Ground-state bootstrap of a triangle of double wells

On the whole of ℝ³, with ħ = 1, H = 0.5p_x² + 0.5p_y² + 0.125p_z² + V and
  V = −0.5(x² + y² + z²) + 0.25(x⁴ + y⁴ + z⁴) + 0.5(x − z)² + 3[(x² − y²)² + (y² − z²)²].
Bound the ground energy E₀ on both sides.

Bounds, including derived ones, are rounded outwards (lower ones down, upper ones up). Widths and growth factors come from the printed numbers.

Expanded, V = 3.25x⁴ − 6x²y² + 6.25y⁴ − 6y²z² + 3.25z⁴ − xz − 0.5y². The ground state is invariant under y → −y and (x, z) → (−x, −z). The partial derivatives of V are
  V_x = 13x³ − 12xy² − z
  V_y = −12x²y + 25y³ − 12yz² − y
  V_z = −12y²z + 13z³ − x
Stationarity, ⟨[H, O]⟩ = 0, gives
  O = xp_x: ⟨p_x²⟩ = 13⟨x⁴⟩ − 12⟨x²y²⟩ − ⟨xz⟩
  O = yp_y: ⟨p_y²⟩ = −12⟨x²y²⟩ + 25⟨y⁴⟩ − 12⟨y²z²⟩ − ⟨y²⟩
  O = zp_z: ⟨p_z²⟩ = −48⟨y²z²⟩ + 52⟨z⁴⟩ − 4⟨xz⟩
  O = 0.25xp_z − zp_x: −13⟨x³z⟩ + 9⟨xy²z⟩ + 3.25⟨xz³⟩ − 0.25⟨x²⟩ + ⟨z²⟩ = 0
So E₀ = ⟨ε⟩, with ε = 9.75x⁴ − 18x²y² + 18.75y⁴ − 18y²z² + 9.75z⁴ − 2xz − y².

Every state has ⟨O†O⟩ ≥ 0, and the ground state also has ⟨O†[H, O]⟩ ≥ 0, as O cannot lower its energy. For O = ∂_x + W, with a polynomial W, these are ⟨P⟩ ≥ 0 and ⟨N⟩ ≥ 0, where
  P = xV_x + W² − W_x, N = ½V_xx − 2WV_x + 0.5W_x² + 0.5W_y² + 0.125W_z², and likewise in the other variables, with their own ⟨p²⟩ from above as the first term of P.

From below:
  O = ∂_x + x − 0.8z: P₁ = 13x⁴ − 12x²y² + x² − 2.6xz + 0.64z² − 1
  O = ∂_y + 0.5y: P₂ = −12x²y² + 25y⁴ − 12y²z² − 0.75y² − 0.5
  O = ∂_z − 0.8x + z: P₃ = −48y²z² + 52z⁴ + 0.64x² − 5.6xz + z² − 1
  ε − 0.5P₁ − 0.5P₂ − 0.125P₃ = 3.25x⁴ − 6x²y² + 6.25y⁴ − 6y²z² + 3.25z⁴ − 0.58x² − 0.625y² − 0.445z² + 0.875
This equals −0.1 + vᵀGv, where the positive pivots of G's Gaussian elimination show that it is a sum of squares:
  v = (z², y², x², 1), G = [3.25, −3, 0, −0.2225; −3, 6.25, −3, −0.3125; 0, −3, 3.25, −0.29; −0.2225, −0.3125, −0.29, 0.975], pivots ≈ 3.3, 3.5, 0.66, 0.067
Hence E₀ ≥ −0.1.

From above:
  O = ∂_x + 7.3x − 0.2z: N₄ = −189.8x⁴ + 5.2x³z + 175.2x²y² − 4.8xy²z + 19.5x² + 14.6xz − 6y² − 0.4z² + 26.65
  O = ∂_y + 10y: N₅ = 240x²y² − 500y⁴ + 240y²z² − 6x² + 57.5y² − 6z² + 49.5
  O = ∂_z − 0.2x + 14z: N₆ = −4.8xy²z + 5.2xz³ + 336y²z² − 364z⁴ − 0.4x² + 28xz − 6y² + 19.5z² + 24.52
  −ε − 0.067N₄ − 0.048N₅ − 0.035N₆ = 2.9666x⁴ − 0.3484x³z − 5.2584x²y² + 0.4896xy²z − 0.182xz³ + 5.25y⁴ − 5.28y²z² + 2.99z⁴ − 1.0045x² + 0.0418xz − 1.148y² − 0.3677z² − 5.01975
This equals −7.7 + vᵀGv:
  v = (z², y², xz, x², 1), G = [2.99, −2.64, −0.091, −0.01, −0.18385; −2.64, 5.25, 0.2448, −2.6292, −0.574; −0.091, 0.2448, 0.02, −0.1742, 0.0209; −0.01, −2.6292, −0.1742, 2.9666, −0.50225; −0.18385, −0.574, 0.0209, −0.50225, 2.68025], pivots ≈ 3.0, 2.9, 0.0080, 0.50, 0.14
Hence E₀ ≤ 7.7.

Give weight 1 to x, y and z and weight 2 to each momentum. Both conditions, for all O up to a total weight, and stationarity, for products of two such O, form a semidefinite program in the moments. Its least and greatest ⟨H⟩ bound E₀, and its duals are checked exactly. The width between the bounds is relative to the zero-point energy, E₀ − min V ≈ 2.88.

constraints | free moments | lower | upper | width | seconds
⟨V⟩ with position moments only | 13 | −0.7501 | none | — | 0.03
weight 2, without ⟨O†[H, O]⟩ ≥ 0 | 12 | −0.04 | none | — | 0.04
weight 2 (13 operators) | 12 | −0.04 | 7.51 | 2.6 | 0.07
weight 3 (32 operators) | 32 | 2.087 | 2.69 | 0.21 | 0.2
weight 4 (71 operators) | 65 | 2.1244 | 2.147 | 0.0078 | 0.9
weight 5 (140 operators) | 129 | 2.125525 | 2.12590 | 1.3×10⁻⁴ | 8
weight 6 (259 operators) | 225 | 2.1255547 | 2.1255595 | 1.7×10⁻⁶ | 100

Trial states give E₀ ≤ 2.170 (Hartree product) and E₀ ≤ 2.1255562 (24 oscillator states a variable). The bootstrap's upper bound passes the first at weight 4.

With constraints left out at weight 4, each bound's distance from the opposite end of the best interval, [2.1255547, 2.1255562], grows by the factor in brackets:

restriction | lower | upper
no product of two momenta | 2.1188 (×5.8) | 2.160 (×1.6)
⟨O†[H, O]⟩ ≥ 0 only to weight 3, stationarity kept | 2.087 (×33) | 2.69 (×26)
⟨O†O⟩ only to weight 3 | 2.096 (×26) | 2.36 (×11)
no O of weight 4 acts on x | 2.109 (×14) | 2.33 (×9.5)
no O of weight 4 acts on z | 2.112 (×12) | 2.30 (×8.1)

The same constraints bound other means. The further columns are uncertified.

mean of | certified at weight 4 | a loose optimum at weight 2, without ⟨O†[H, O]⟩ ≥ 0 | Hartree product state
x² | [0.2307, 0.2356] | 1.11 | 0.22
y² | [0.2012, 0.2073] | 1.10 | 0.20
z² | [0.1632, 0.1714] | 1.08 | 0.15
x²y² | [0.0540, 0.0577] | 1.22 | 0.044
y²z² | [0.0380, 0.0422] | 1.19 | 0.030
xz | [0.0257, 0.0316] | 0.82 | 0 within 10⁻⁴
x⁴ | [0.1414, 0.1452] | 1.23 | 0.13
p_x² | [1.158, 1.171] | 0.51 | 1.17

The covariance of x² and y² is in [0.0051, 0.0113], so they are correlated. O = 0.07x + z − 0.01x³ + 0.01x²z + 0.02xy² has zero mean, ⟨O[H, O]⟩ ≤ 0.128 and ⟨O²⟩ ≥ 0.1689, so E₁ − E₀ ≤ 0.758 (diagonalization gives 0.723). The variance of y is at least 0.201, so the dipole sum rule makes its polarizability at least 4 × 0.201² ≥ 0.161.